Ising model on the AlB₂-type lattice: how to share the energy among clusters

The infinite AlB₂-type lattice consists of the integer points (x, y, z) with z even and x − y divisible by 3 (type A), or z odd and x − y not divisible by 3 (type B), with metric R² = 2x² + 2xy + 2y² + z². Each site has a spin σ = ±1, and H = Σ J σᵢσⱼ − Σ h σᵢ, counting each pair once, with couplings labelled by symmetry class.

class | R² | example | pairs per site
1 | 2 | (1,0,1) to (0,1,1), B–B | 1
2 | 3 | (0,0,0) to (1,0,1), A–B | 4

Bound the ground-state energy per site, E₀, for (J₁, J₂, h) = (5, 3, 4), (5, 1, 6) and (4, −2, 5).

With spatial averages M = ⟨σ⟩ and C = ⟨σᵢσⱼ⟩, the energy per site is E = J₁C₁ + 4J₂C₂ − (1/3)hM_A − (2/3)hM_B. If a cluster's energy ε averages to E over its symmetry images, then E₀ ≥ min ε. Equal shares divide each coefficient by the number of such terms in the cluster. Optimized shares, from a linear program, move weight between terms that are congruent under the lattice's symmetries. Consistent marginals also allow differences of congruent products that are not in H, which average to zero too. Every bound is checked exactly on all states. The clusters need not be nested, and a site's letter also stands for its value.

sites | cluster | terms in M_A, M_B, C₁, C₂ | states up to symmetry
8 | a (0,0,0), b (0,−1,1), c (1,−1,1), d (−1,0,1), e (1,0,1), f (−1,1,1), g (0,1,1), k (0,0,2) | 2, 6, 6, 12 | 39
10 | a (2,−1,0), b (0,0,0), c (1,1,0), d (1,−1,1), e (1,0,1), f (2,0,1), g (0,1,1), k (2,−1,2), l (0,0,2), m (1,1,2) | 6, 4, 3, 18 | 148
12 | a (1,0,−1), b (2,−1,0), c (0,0,0), d (1,1,0), e (1,−1,1), f (1,0,1), g (2,0,1), k (0,1,1), l (2,−1,2), m (0,0,2), o (1,1,2), p (1,0,3) | 6, 6, 3, 24 | 536

The 8-site cluster can be checked by hand. The table below lists its states up to symmetry, with their sums of the terms in M_A, M_B, C₁, C₂, and their energies.
For (5, 3, 4), equal shares for (M_A, M_B, C₁, C₂) are (−2/3, −4/9, 5/6, 1), which gives ε₁ ≥ −25/3.
For (5, 1, 6), equal shares are (−1, −2/3, 5/6, 1/3), which gives ε₂ ≥ −7.
For (4, −2, 5), equal shares are (−5/6, −5/9, 2/3, −2/3), which gives ε₃ ≥ −9.

abcdefgk | sums of its terms | 18ε₁ | 6ε₂ | 18ε₃
++++++++ | 2, 6, 6, 12 | 234 | 18 | −162
+++++++− | 0, 6, 6, 0 | 42 | 6 | 12
++++++−+ | 2, 4, 2, 8 | 118 | −2 | −142
++++++−− | 0, 4, 2, 0 | −2 | −6 | −16
+++++−−+ | 2, 2, 2, 4 | 62 | −2 | −74
+++++−−− | 0, 2, 2, 0 | 14 | 2 | 4
++++−−++ | 2, 2, −2, 4 | 2 | −22 | −122
++++−−+− | 0, 2, −2, 0 | −46 | −18 | −44
++++−−−+ | 2, 0, 2, 0 | 6 | −2 | −6
++++−−−− | 0, 0, 2, 0 | 30 | 10 | 24
+++−−+++ | 2, 2, −2, 4 | 2 | −22 | −122
+++−−++− | 0, 2, −2, 0 | −46 | −18 | −44
+++−−+−+ | 2, 0, −2, 0 | −54 | −22 | −54
+++−−+−− | 0, 0, −2, 0 | −30 | −10 | −24
+++−−−−+ | 2, −2, 2, −4 | −50 | −2 | 62
+++−−−−− | 0, −2, 2, 0 | 46 | 18 | 44
++−−++−+ | 2, 0, −6, 0 | −114 | −42 | −102
++−−++−− | 0, 0, −6, 0 | −90 | −30 | −72
++−−+−−+ | 2, −2, −2, −4 | −110 | −22 | 14
++−−+−−− | 0, −2, −2, 0 | −14 | −2 | −4
++−−−−++ | 2, −2, −2, −4 | −110 | −22 | 14
++−−−−+− | 0, −2, −2, 0 | −14 | −2 | −4
++−−−−−+ | 2, −4, 2, −8 | −106 | −2 | 130
++−−−−−− | 0, −4, 2, 0 | 62 | 26 | 64
+−−−−−−+ | 2, −6, 6, −12 | −102 | 18 | 246
+−−−−−−− | 0, −6, 6, 0 | 138 | 54 | 132
−++++++− | −2, 6, 6, −12 | −150 | −6 | 186
−+++++−− | −2, 4, 2, −8 | −122 | −10 | 110
−++++−−− | −2, 2, 2, −4 | −34 | 6 | 82
−+++−−+− | −2, 2, −2, −4 | −94 | −14 | 34
−+++−−−− | −2, 0, 2, 0 | 54 | 22 | 54
−++−−++− | −2, 2, −2, −4 | −94 | −14 | 34
−++−−+−− | −2, 0, −2, 0 | −6 | 2 | 6
−++−−−−− | −2, −2, 2, 4 | 142 | 38 | 26
−+−−++−− | −2, 0, −6, 0 | −66 | −18 | −42
−+−−+−−− | −2, −2, −2, 4 | 82 | 18 | −22
−+−−−−+− | −2, −2, −2, 4 | 82 | 18 | −22
−+−−−−−− | −2, −4, 2, 8 | 230 | 54 | −2
−−−−−−−− | −2, −6, 6, 12 | 378 | 90 | 18

For (5, 3, 4), take σ = −1 on type A and σ = +1 on type B. Its moments (M_A, M_B, C₁, C₂) are (−1, 1, 1, −1), so E₀ ≤ −25/3. The table gives a lowest state of each cluster under equal shares, and its lower bounds. Gaps, in brackets, are relative to the ordering energy (a uniformly random configuration’s energy minus this one’s), 25/3. Consistent marginals gain nothing over optimized shares on these clusters. An entry “same” repeats the bound to its left.

sites | lowest state | equal | optimized
8 | −++++++− | −25/3 | same
10 | +++−+−−+++ | −9 (8.0%) | −25/3
12 | +−−−+−++−−−+ | −103/9 (37%) | −25/3

So E₀ = −25/3. On 10 sites equal shares pick +++−+−−+++, which, averaged over the cluster's symmetries, gives ⟨ae⟩ = 1 but ⟨ad⟩ = −1, although these are congruent.

For (5, 1, 6), take σ = −1 only where x − y ≡ 2 mod 3 (3-site cell). Its moments are (1, 0, −1, 0), so E₀ ≤ −7. Gaps, in brackets, are relative to the ordering energy, 7. Consistent marginals gain nothing over optimized shares on these clusters.

sites | lowest state | equal | optimized
8 | ++−−++−+ | −7 | same
10 | ++++−+++++ | −23/3 (9.5%) | −7
12 | +++++−++++++ | −23/3 (9.5%) | −7

So E₀ = −7.

For (4, −2, 5), take σ = +1 everywhere. Its moments are (1, 1, 1, 1), so E₀ ≤ −9. Gaps, in brackets, are relative to the ordering energy, 9. Consistent marginals gain nothing over optimized shares on these clusters.

sites | lowest state | equal | optimized
8 | ++++++++ | −9 | same
10 | ++++−+++++ | −10 (11%) | −9
12 | +++++−++++++ | −107/9 (32%) | −9

So E₀ = −9.

The linear programs for the two largest clusters took 0.06 s on 10 sites and 0.2 s on 12 sites.